Concavity between exact solutions for a sextic potential in three dimensions

(a) A particle in three dimensions has H = −∇² + V with V = 4r⁶ + 4r⁴ − 43r²/3 (ħ²/2m = 1). E₀ is its lowest energy. Enclose E₀ using nearby potentials whose lowest states are known in closed form.
(b) As in (a), with V = 4r⁶ + 12r⁴ − 19r²/3.

Bounds, including those on roots, are rounded outwards (lower ones down, upper ones up). Gaps and percentages come from the rounded numbers as printed.

(a) The ground state has no node, so work among radial states. Here ∇²ψ = ψ″ + 2ψ′/r, with weight r².

Let λ be the coefficient of r² in V, here −43/3. The lowest level E(λ) is a minimum of linear functions, so it is concave. With φ = e^(−r⁴/2 − r²/2),
  Hφ = [(λ + 9)r² + 3]φ
  H(r²φ) = [(λ + 17)r⁴ + 7r² − 6]φ
  H(r⁴φ) = [(λ + 25)r⁶ + 11r⁴ − 20r²]φ
At λ = −8N − 9, H keeps polynomials of degree N in r², times φ. The N + 1 eigenfunctions so found have at most N nodes, so they are the lowest.

N = 0, λ = −9: E = 3.

N = 1, λ = −17: the matrix [[3, −6], [−8, 7]] has the characteristic polynomial E² − 10E − 27, with lowest root 5 − 2√13, between −2.2112 and −2.2111.

N = 2, λ = −25: the matrix [[3, −6, 0], [−16, 7, −20], [0, −8, 11]] has the characteristic polynomial (E + 9)(E² − 30E + 145), with lowest root −9.

The chord from N = 0 to 1 lies under the curve, so E₀ ≥ (1/3)(3) + (2/3)(−2.2112) ≥ −0.4742. The chord from N = 2 to 1, continued, lies over it: E₀ ≤ (4/3)(−2.2111) − (1/3)(−9) ≤ 0.0519.

A trial state does better. Take ψ = (1 + 9r²/2)φ with φ = e^(−9r²/4), so that ψ′/φ = 9r/2 − 81r³/4. Averaging over the normalized φ², ⟨rⁿ⁺²⟩/⟨rⁿ⟩ = (n + 3)/9, so ⟨r²⟩ = 1/3, ⟨r⁴⟩ = 5/27, ⟨r⁶⟩ = 35/243, ⟨r⁸⟩ = 35/243 and ⟨r¹⁰⟩ = 385/2187. Then
  norm = ⟨81r⁴/4 + 9r² + 1⟩ = 15/4 + 3 + 1 = 31/4
  kinetic = ⟨6561r⁶/16 − 729r⁴/4 + 81r²/4⟩ = 945/16 − 135/4 + 27/4 = 513/16
  potential = ⟨81r¹⁰ + 117r⁸ − 1001r⁶/4 − 125r⁴ − 43r²/3⟩ = 385/27 + 455/27 − 35035/972 − 625/27 − 43/9 = −31939/972
and E₀ ≤ (513/16 − 31939/972)/(31/4) = −3097/30132 < −0.1027.

So −0.4742 ≤ E₀ ≤ −0.1027, a gap of 5.7% of the zero-point energy (6.54). Numerically (uncertified) E₀ ≈ −0.31611. On the same scale the lower bound misses it by 2.4%, and the upper bounds 0.0519 and −0.1027 by 5.6% and 3.3%.

(b) Let λ be the coefficient of r² in V, here −19/3. With φ = e^(−r⁴/2 − 3r²/2),
  Hφ = [(λ + 1)r² + 9]φ
  H(r²φ) = [(λ + 9)r⁴ + 21r² − 6]φ
  H(r⁴φ) = [(λ + 17)r⁶ + 33r⁴ − 20r²]φ
At λ = −8N − 1, H keeps polynomials of degree N in r², times φ.

N = 0, λ = −1: E = 9.

N = 1, λ = −9: the matrix [[9, −6], [−8, 21]] has the characteristic polynomial E² − 30E + 141, with lowest root 15 − 2√21, between 5.8348 and 5.8349.

N = 2, λ = −17: the matrix [[9, −6, 0], [−16, 21, −20], [0, −8, 33]] has the characteristic polynomial E³ − 63E² + 923E − 1629, with lowest root between 2.0396 and 2.0397.

The chord from N = 0 to 1 lies under the curve, so E₀ ≥ (1/3)(9) + (2/3)(5.8348) ≥ 6.8898. The chord from N = 2 to 1, continued, lies over it: E₀ ≤ (4/3)(5.8349) − (1/3)(2.0396) ≤ 7.1.

A trial state does better. Take ψ = (1 + 3r²)φ with φ = e^(−3r²), so that ψ′/φ = −18r³. Averaging over the normalized φ², ⟨rⁿ⁺²⟩/⟨rⁿ⟩ = (n + 3)/12, so ⟨r²⟩ = 1/4, ⟨r⁴⟩ = 5/48, ⟨r⁶⟩ = 35/576, ⟨r⁸⟩ = 35/768 and ⟨r¹⁰⟩ = 385/9216. Then
  norm = ⟨9r⁴ + 6r² + 1⟩ = 15/16 + 3/2 + 1 = 55/16
  kinetic = ⟨324r⁶⟩ = 315/16
  potential = ⟨36r¹⁰ + 132r⁸ + 19r⁶ − 26r⁴ − 19r²/3⟩ = 385/256 + 385/64 + 665/576 − 65/24 − 19/12 = 10097/2304
and E₀ ≤ (315/16 + 10097/2304)/(55/16) = 55457/7920 < 7.0022.

So 6.8898 ≤ E₀ ≤ 7.0022, a gap of 1.5% of the zero-point energy (7.72). Numerically (uncertified) E₀ ≈ 6.95014. On the same scale the lower bound misses it by 0.78%, and the upper bounds 7.1000 and 7.0022 by 1.9% and 0.67%.